Slowest relaxation of a stirred mixture of 4 species

N particles react by
2A ⇌ 2B, k = 1 forward, 1 back
A + C ⇌ B + C, k = 3 forward, 3 back
A + D ⇌ B + D, k = 2 forward, 2 back
B + C ⇌ B + D, k = 4 forward, 6 back
2C ⇌ C + D, k = 4 forward, 6 back
2C ⇌ 2D, k = 12 forward, 27 back
C + D ⇌ 2D, k = 4 forward, 6 back
at rates k·nn′/N, or k·n(n − 1)/N for like reactants. Bound the master equation's least nonzero decay rate Δ, over all compositions, as N → ∞.

All bounds are rounded outwards (lower ones down, upper ones up).

Write dp/dt = −Hp/N. Detailed balance holds at A:B:C:D = 1:1:3:2, so H is similar to a sum of positive terms hᵢⱼ, one for each pair of particles. It conserves n(C) + n(D). Two particles: H = [[2,−2], [−2,2]] on AA,BB; H = [[3,0,−3,0], [0,2,0,−2], [−3,0,7,−6], [0,−2,−4,8]] on AC,AD,BC,BD; H = [[32,−6,−54], [−8,10,−12], [−24,−4,66]] on CC,CD,DD; and H = 0 on any other pair. So a pair term has norm at most 88.872.

Upper bounds. The fractions obey a′ = −2a² − 3ac − 2ad + 2b² + 3bc + 2bd, b′ = 2a² + 3ac + 2ad − 2b² − 3bc − 2bd, c′ = −4bc + 6bd − 28c² + 2cd + 60d², d′ = 4bc − 6bd + 28c² − 2cd − 60d². Near an equilibrium, linear observables are eigenfunctions up to an error of order 1/√N, so each nonzero eigenvalue x of the linearized dynamics is at least Δ. Among the species present, its matrix is minus the Jacobian. For absent species it is instead minus the rate matrix of one such particle in that background, which counts as lost when a reaction leaves two of them. A search for equilibria with low x gave these examples. By composition A:B:C:D,
1:1:0:0 has [[2,−2,0,0], [−2,2,0,0], [0,0,2,−3], [0,0,−2,3]], x²(x − 4)(x − 5) = 0, so Δ ≤ 4.
0:0:3:2 has [[13,−13,0,0], [−13,13,0,0], [0,0,164,−246], [0,0,−164,246]]/5, x²(5x − 26)(x − 82) = 0, so Δ ≤ 26/5.
6:6:3:2 has [[37,−37,0,0], [−37,37,0,0], [0,0,188,−282], [0,0,−188,282]]/17, x²(17x − 74)(17x − 470) = 0, so Δ ≤ 74/17.
1:1:3:2 has [[17,−17,0,0], [−17,17,0,0], [0,0,168,−252], [0,0,−168,252]]/7, x²(7x − 34)(x − 60) = 0, so Δ ≤ 34/7.
1:1:6:4 has [[15,−15,0,0], [−15,15,0,0], [0,0,166,−249], [0,0,−166,249]]/6, x²(x − 5)(6x − 415) = 0, so Δ ≤ 5.

Lower bounds. H² sums products of pair terms that coincide (≥ 0), share one particle (T) or are disjoint (R ≥ 0). If T + tR ≥ κH for n particles and some fixed t, averaging over the n-subsets of N particles gives T + tR(n − 3)/(N − 3) ≥ κH(N − 2)/(n − 2). For large N the left side is at most H², so Δ ≥ κ/(n − 2). For n = 3, κ is the least generalized eigenvalue away from the zero mode. On the classes of connected states on which H acts, leaving out repeated spectra:
AAA,ABB: H = [[6,−2], [−6,2]], T = [[24,−8], [−24,8]], κ = 4
AAC,AAD,ABC,ABD,BBC,BBD: H = [[8,0,−3,0,−2,0], [0,6,0,−2,0,−2], [−6,0,10,−6,−6,0], [0,−4,−4,10,0,−4], [−2,0,−3,0,16,−12], [0,−2,0,−2,−8,18]], T = [[42,0,−18,0,−22,24], [0,24,0,−8,16,−32], [−36,0,60,−30,−84,60], [0,−16,−20,40,40,−64], [−22,24,−42,30,202,−228], [16,−32,20,−32,−152,240]], 319κ⁵ − 10092κ⁴ + 108500κ³ − 518024κ² + 1104920κ − 819840 = 0, κ = 1.573
ACC,ACD,ADD,BCC,BCD,BDD: H = [[38,−6,−54,−6,0,0], [−8,15,−12,0,−5,0], [−24,−4,70,0,0,−4], [−6,0,0,46,−12,−54], [0,−5,0,−16,25,−24], [0,0,−4,−24,−8,82]], T = [[420,−66,−540,−444,84,540], [−88,124,−108,112,−150,132], [−240,−36,544,240,44,−568], [−444,84,540,1108,−294,−1404], [112,−150,132,−392,664,−1044], [240,44,−568,−624,−348,2344]], κ = 3.402
CCC,CCD,CDD,DDD: H = [[96,−12,−54,0], [−24,52,−24,−162], [−72,−16,86,−36], [0,−24,−8,198]], T = [[6288,−840,−4320,3888], [−1680,4504,−168,−23976], [−5760,−112,5864,−6192], [1152,−3552,−1376,26280]], 19κ³ − 4614κ² + 325296κ − 6737440 = 0, κ = 37.93
So Δ ≥ 1.57.
For n = 4, t = 1, κ is the least generalized eigenvalue away from the zero mode. On the classes of connected states on which H acts:
AAAA,AABB,BBBB: H = [[12,−2,0], [−12,4,−12], [0,−2,12]], T + R = [[120,−24,24], [−144,48,−144], [24,−24,120]], (κ − 8)(κ − 12) = 0, κ = 8
AAAB,ABBB: H = [[6,−6], [−6,6]], T + R = [[48,−48], [−48,48]], κ = 8
the 8 states connected to AAAC: κ = 4.5398
the 9 states connected to AACC: κ = 8.5818
the 8 states connected to ACCC: κ = 10.076
CCCC,CCCD,CCDD,CDDD,DDDD: H = [[192,−18,−54,0,0], [−48,126,−36,−162,0], [−144,−36,138,−54,−324], [0,−72,−24,228,−72], [0,0,−24,−12,396]], T + R = [[31296,−3672,−11952,5832,17496], [−9792,22008,−2400,−39744,23328], [−31872,−2400,28336,−8496,−137808], [6912,−17664,−3776,48120,−34272], [3456,1728,−10208,−5712,131256]], κ = 95.202
So Δ ≥ 2.26.

Lower bounds on Δ as n grows. Knabe's version uses only the n-particle gap ε and the pair term's norm, and the other columns are κ/(n − 2):
n | largest matrix | gap ε of H ≥ | Knabe (ε − 88.872)/(n − 2) | t = 0 | t = 1 | t = 100 | seconds
3 | 6 | 4.991 | none | 1.57 | 1.57 | 1.57 | 0.04
4 | 9 | 9.245 | none | 1.83 | 2.26 | 4 | 0.06
5 | 12 | 14 | none | 2.01 | 2.75 | 4 | 0.06
7 | 20 | 23.82 | none | 2.26 | 3.36 | 4 | 0.1
10 | 36 | 36 | none | 2.51 | 3.84 | 4 | 0.2
15 | 72 | 56 | none | 2.76 | 4 | 4 | 1
25 | 182 | 95.99 | 0.309 | 3.04 | 3.99999 | 3.99999 | 2

So Δ = 4 exactly. A worst state (uncertified) at n = 25, t = 100 has mean composition 50:50:≈0:≈0%, against 50:50:0:0% for the best equilibrium above.